Density-matrix bounds for triazene (H₂NNNH) as the N2–N3 bond stretches, (8e, 8o)

The model geometry is planar Cs, with these bond lengths in Å: N1–N2 1.32; N2–N3 1.24; N1–H1 1.02; N1–H2 1.01; N3–H3 1.04. Angles: N3–N2–N1 120°, H1–N1–N2 122°, H2–N1–N2 117°, H3–N3–N2 112°. Dihedrals: N3–N2–N1–H1 0°, H3–N3–N2–N1 0°. From there N2–N3 is set to r = 1.1, 1.24, 1.5, 1.8, 2.1, 2.5 and 3.1 Å, the pieces moving rigidly. At each point H is the Coulomb Hamiltonian of 8 electrons in the 8 natural orbitals of a ¹A′ CASSCF/def2-SVP solution, with 8 inner orbitals (7 a′, 1 a″) kept full. This finite model is defined by its integrals in double precision, and its lower bounds say nothing about the continuum.

Orbitals at 1.24 Å (Cs labels; main atomic weights):
1 (a′): σ(N1–H1); N1 2p 44%, H1 1s 35%
2 (a′): σ(N2–N3, N3–H3); N3 2p 43%, N2 2p 26%, N3 2s 9%
3 (a′): σ(N2–N3, N3–H3); N3 2p 51%, H3 1s 30%
4 (a″): π(N2–N3); N3 2p 57%, N2 2p 39%
5 (a″): π*(N2–N3); N2 2p 49%, N3 2p 42%
6 (a′): σ*(N2–N3, N3–H3); H3 1s 32%, N3 2s 22%, N3 2p 20%
7 (a′): σ*(N2–N3, N3–H3); N3 2p 42%, H3 1s 19%, N2 2p 15%
8 (a′): σ*(N1–H1); H1 1s 55%, N1 2p 22%

E(r) is H's lowest singlet eigenvalue, in millihartree (mEh) from −164.874 hartree. The correlation energy will mean its depth below the restricted Hartree–Fock solution of H that is reached from Φ, the closed-shell determinant of these orbitals with most weight in that state. How do the lower bounds hold up along this path, and do MP2 or coupled cluster fall below them?

Energy bounds are rounded outwards (lower ones down, upper ones up), and MP2, CCSD and CCSD(T) energies towards E. The bounds' gaps, and the percentages that follow, come from the printed numbers.

⟨H⟩ is linear in the one- and two-electron density matrices (the moments), so its minimum under conditions that every state obeys is a lower bound, here certified in interval arithmetic. The minimizing moments are called the optimum. With annihilators a, occupations n = a†a and their total N, ⟨B†B⟩ ≥ 0 for any linear combination B of monomials aa (D), a†a† (Q) or a†a (G). For aaa (T1) or a†aa (T2), the three-electron terms cancel in ⟨B†B + BB†⟩ ≥ 0. The moments are spin-invariant, and obey the sum rules ⟨X(N − 8)⟩ = ⟨XS_z⟩ = 0 for X = 1 or a†a.

Full CI gives the trial state Ψ (¹A′), which is numerically exact, so the gaps below are the lower bounds' own slack.
r | natural occupations | weight of Φ | correlation energy | E ≤
1.1 Å | 1.99 1.98 1.98 1.95 0.05 0.02 0.02 0.01 | 0.95 | 105 | −78.299
1.24 Å | 1.98 1.98 1.98 1.92 0.08 0.02 0.02 0.02 | 0.93 | 122 | −122.087
1.5 Å | 1.98 1.97 1.95 1.85 0.15 0.05 0.02 0.02 | 0.88 | 158 | −76.598
1.8 Å | 1.98 1.97 1.86 1.68 0.32 0.14 0.03 0.02 | 0.77 | 182 | −1.710
2.1 Å | 1.98 1.97 1.64 1.39 0.61 0.36 0.03 0.02 | 0.56 | 167 | 37.814
2.5 Å | 1.98 1.97 1.31 1.11 0.89 0.69 0.03 0.02 | 0.32 | 164 | 46.173
3.1 Å | 1.98 1.97 1.11 1.03 0.97 0.89 0.03 0.02 | 0.22 | 169 | 44.231

Lower bounds, with each gap as a share of the correlation energy:
r | DQ | DQG | DQG+T1 | DQG+T1+T2
1.1 Å | −429 (334%) | −83.31 (4.8%) | −79.655 (1.3%) | −78.485 (0.18%)
1.24 Å | −726 (495%) | −128.25 (5.1%) | −124.09 (1.6%) | −122.407 (0.26%)
1.5 Å | −1268 (754%) | −86.16 (6.1%) | −80.13 (2.2%) | −77.451 (0.54%)
1.8 Å | −1642 (901%) | −15.87 (7.8%) | −6.79 (2.8%) | −3.529 (1.0%)
2.1 Å | −1889 (1154%) | 26.49 (6.8%) | 34.08 (2.2%) | 36.140 (1.0%)
2.5 Å | −2124 (1323%) | 38.54 (4.7%) | 45.189 (0.60%) | 45.813 (0.22%)
3.1 Å | −2393 (1442%) | 40.51 (2.2%) | 44.008 (0.13%) | 44.191 (0.024%)
mean seconds | 0.1 | 0.3 | 0.6 | 4.6

Next is the DQG optimum, uncertified. An eigenvalue is the least value of a condition's mean square over B with coefficients of norm 1 (– if above −10⁻⁵).
r | DQG gap | largest difference from Ψ's occupations | T1 eigenvalue | T2 eigenvalue | gap closed by T1
1.1 Å | 5.011 | 0.0052 | −0.0037 | −0.0053 | 73%
1.24 Å | 6.163 | 0.0085 | −0.0046 | −0.0062 | 67%
1.5 Å | 9.562 | 0.016 | −0.0088 | −0.014 | 63%
1.8 Å | 14.16 | 0.011 | −0.020 | −0.034 | 64%
2.1 Å | 11.324 | 0.040 | −0.032 | −0.052 | 67%
2.5 Å | 7.633 | 0.054 | −0.050 | −0.084 | 87%
3.1 Å | 3.721 | 0.047 | −0.047 | −0.080 | 94%

At 1.24 Å, Ψ has the leading weights |22220000⟩ 0.932, |22202000⟩ 0.029, |22111010⟩ 0.0057 (digits are occupations of that point's natural orbitals, in order). The DQG optimum violates T2, for example on orbitals 2, 3 [σ(N2–N3, N3–H3)] and 7 [σ*(N2–N3, N3–H3)]. Take B₁ = a†₃↓a₇↑a₃↑ and B₂ = a†₂↓a₇↑a₃↑ (braces are anticommutators).
rounded mean of | Ψ | DQG
{B₁†, B₁} = n₃↑(1−n₃↓)n₇↑ + (1−n₃↑)n₃↓(1−n₇↑) = n₃↓ − n₃↑n₃↓ + n₃↑n₇↑ − n₃↓n₇↑ | 0.0026 | 0.0017
{B₂†, B₂} = (1−n₂↓)n₃↑n₇↑ + n₂↓(1−n₃↑)(1−n₇↑) | 0.0040 | 0.0013
{B₁†, B₂} = −[n₃↑n₇↑ − (1−n₃↑)(1−n₇↑)]a†₂↓a₃↓ = (1 − n₃↑ − n₇↑)a†₂↓a₃↓ | −0.0020 | −0.0024
In the last column the cross term's size exceeds the Cauchy–Schwarz limit √(0.0017×0.0013) = 0.0015. For B = B₁ + B₂, ⟨B†B + BB†⟩ = 0.0017 + 0.0013 − 2×0.0024 = −0.0018, against 0.0026 in Ψ. Alone, this 2×2 block gives E ≥ −128.22, closing 0.5% of the gap.

That optimum also violates T1, for example on orbitals 3 [σ(N2–N3, N3–H3)] and 6, 7 [σ*(N2–N3, N3–H3)]. Take B₁ = a₇↑a₆↓a₃↑ and B₂ = a₇↓a₇↑a₃↑.
rounded mean of | Ψ | DQG
{B₁†, B₁} = n₃↑n₆↓n₇↑ + (1−n₃↑)(1−n₆↓)(1−n₇↑) = 1 − n₃↑ − n₆↓ − n₇↑ + n₃↑n₆↓ + n₃↑n₇↑ + n₆↓n₇↑ | 0.0028 | 0.0022
{B₂†, B₂} = n₃↑n₇↑n₇↓ + (1−n₃↑)(1−n₇↑)(1−n₇↓) | 0.0035 | 0.0012
{B₁†, B₂} = −[n₃↑n₇↑ − (1−n₃↑)(1−n₇↑)]a†₆↓a₇↓ = (1 − n₃↑ − n₇↑)a†₆↓a₇↓ | −0.0020 | −0.0024
In the last column the cross term's size exceeds the Cauchy–Schwarz limit √(0.0022×0.0012) = 0.0016. For B = B₁ + B₂, ⟨B†B + BB†⟩ = 0.0022 + 0.0012 − 2×0.0024 = −0.0014, against 0.0023 in Ψ. Alone, this 2×2 block gains next to nothing.

At 1.8 Å, where the DQG gap is largest in mEh, Ψ has the leading weights |22220000⟩ 0.772, |22202000⟩ 0.115, |22111100⟩ 0.040. The DQG optimum violates T2, for example on orbitals 3 [σ(N2–N3)], 4 [π(N2–N3)], 5 [π*(N–N)] and 6 [σ*(N2–N3)]. Take B₁ = a†₆↓a₅↓a₅↑ and B₂ = a†₃↓a₅↓a₄↑.
rounded mean of | Ψ | DQG
{B₁†, B₁} = n₅↑n₅↓(1−n₆↓) + (1−n₅↑)(1−n₅↓)n₆↓ = n₆↓ + n₅↑n₅↓ − n₅↑n₆↓ − n₅↓n₆↓ | 0.151 | 0.163
{B₂†, B₂} = (1−n₃↓)n₄↑n₅↓ + n₃↓(1−n₄↑)(1−n₅↓) | 0.005 | −0.002
{B₁†, B₂} = [n₅↓ + (1−n₅↓)]a†₃↓a†₅↑a₆↓a₄↑ = a†₃↓a†₅↑a₆↓a₄↑ | −0.018 | −0.037
The last column's −0.002 for B₂ is already impossible, and the cross term makes it worse. For B = B₁ + 3B₂, ⟨B†B + BB†⟩ = 0.163 − 9×0.002 − 6×0.037 = −0.077, against 0.088 in Ψ. Alone, this 2×2 block gives E ≥ −14.94, closing 6.6% of the gap.

That optimum also violates T1, for example on orbitals 3 [σ(N2–N3)], 4 [π(N2–N3)], 5 [π*(N–N)] and 6 [σ*(N2–N3)]. Take B₁ = a₅↓a₅↑a₃↑ and B₂ = a₆↑a₅↑a₄↓.
rounded mean of | Ψ | DQG
{B₁†, B₁} = n₃↑n₅↑n₅↓ + (1−n₃↑)(1−n₅↑)(1−n₅↓) = 1 − n₃↑ − n₅↑ − n₅↓ + n₃↑n₅↑ + n₃↑n₅↓ + n₅↑n₅↓ | 0.150 | 0.164
{B₂†, B₂} = n₄↓n₅↑n₆↑ + (1−n₄↓)(1−n₅↑)(1−n₆↑) | 0.004 | −0.002
{B₁†, B₂} = [n₅↑ + (1−n₅↑)]a†₃↑a†₅↓a₆↑a₄↓ = a†₃↑a†₅↓a₆↑a₄↓ | −0.018 | −0.037
The last column's −0.002 for B₂ is already impossible, and the cross term makes it worse. For B = B₁ + 3B₂, ⟨B†B + BB†⟩ = 0.164 − 9×0.002 − 6×0.037 = −0.076, against 0.078 in Ψ. Alone, this 2×2 block gives E ≥ −15.14, closing 5.2% of the gap.

At 3.1 Å, Ψ has the leading weights |22111100⟩ 0.237, |22220000⟩ 0.219, |22202000⟩ 0.202. The DQG optimum violates T2, for example on orbitals 3 [σ(N2–N3)], 4 [π(N2–N3)], 5 [π*(N2–N3)] and 6 [σ*(N2–N3)]. Take B₁ = a†₆↓a₅↑a₃↑ and B₂ = a†₅↓a₅↑a₄↑.
rounded mean of | Ψ | DQG
{B₁†, B₁} = n₃↑n₅↑(1−n₆↓) + (1−n₃↑)(1−n₅↑)n₆↓ = n₆↓ + n₃↑n₅↑ − n₃↑n₆↓ − n₅↑n₆↓ | 0.375 | 0.468
{B₂†, B₂} = n₄↑n₅↑(1−n₅↓) + (1−n₄↑)(1−n₅↑)n₅↓ | 0.163 | 0.040
{B₁†, B₂} = −[n₅↑ + (1−n₅↑)]a†₃↑a†₅↓a₆↓a₄↑ = −a†₃↑a†₅↓a₆↓a₄↑ | −0.245 | −0.187
In the last column the cross term's size exceeds the Cauchy–Schwarz limit √(0.468×0.040) = 0.137. For B = B₁ + 2B₂, ⟨B†B + BB†⟩ = 0.468 + 4×0.040 − 4×0.187 = −0.120, against 0.047 in Ψ. Alone, this 2×2 block, the better of two tried, gives E ≥ 40.60, closing 2.4% of the gap.

MP2, CCSD (iterated from the CISD amplitudes) and CCSD(T) are floating-point values for the same H, on the restricted Hartree–Fock solution that Φ relaxes to. A value below a lower bound is marked with the first rung that shows it. A – means that the method was not run, the reference being too poor, or did not converge. Unmarked values lie above E.
r | HOMO–LUMO gap (hartree) | MP2 | CCSD | CCSD(T)
1.1 Å | 0.92 | −57.6 | −77.95 | −78.04
1.24 Å | 0.75 | −99.5 | −121.37 | −121.54
1.5 Å | 0.54 | −48.4 | −73.6 | −74.98
1.8 Å | 0.45 | 98.9 | 11.2 | −9.3 < DQG+T1
2.1 Å | 0.48 | 167.8 | 48.7 | 14.6 < DQG
2.5 Å | 0.53 | 180.8 | – | –
3.1 Å | 0.49 | 184.9 | – | –
CCSD(T) is below this H's exact energy at 1.8 Å and 2.1 Å, at 2.1 Å by at least 36.140 − 14.6 = 21.54 mEh (13% of the correlation energy).

One point's lower bound and another's upper bound enclose E(3.1 Å) − E(1.24 Å), which the trial energies put at 166.318.
conditions | at least | at most | width over that
DQG | 40.51 − (−122.087) = 162.597 | 44.231 − (−128.25) = 172.481 | 5.9%
DQG+T1 | 44.008 − (−122.087) = 166.095 | 44.231 − (−124.09) = 168.321 | 1.3%
DQG+T1+T2 | 44.191 − (−122.087) = 166.278 | 44.231 − (−122.407) = 166.638 | 0.22%
DQG proves that 1.24 Å is the lowest of these points in this orbital space, whereas DQ cannot rule out 1.1 Å, 1.5 Å, 1.8 Å, 2.1 Å, 2.5 Å or 3.1 Å.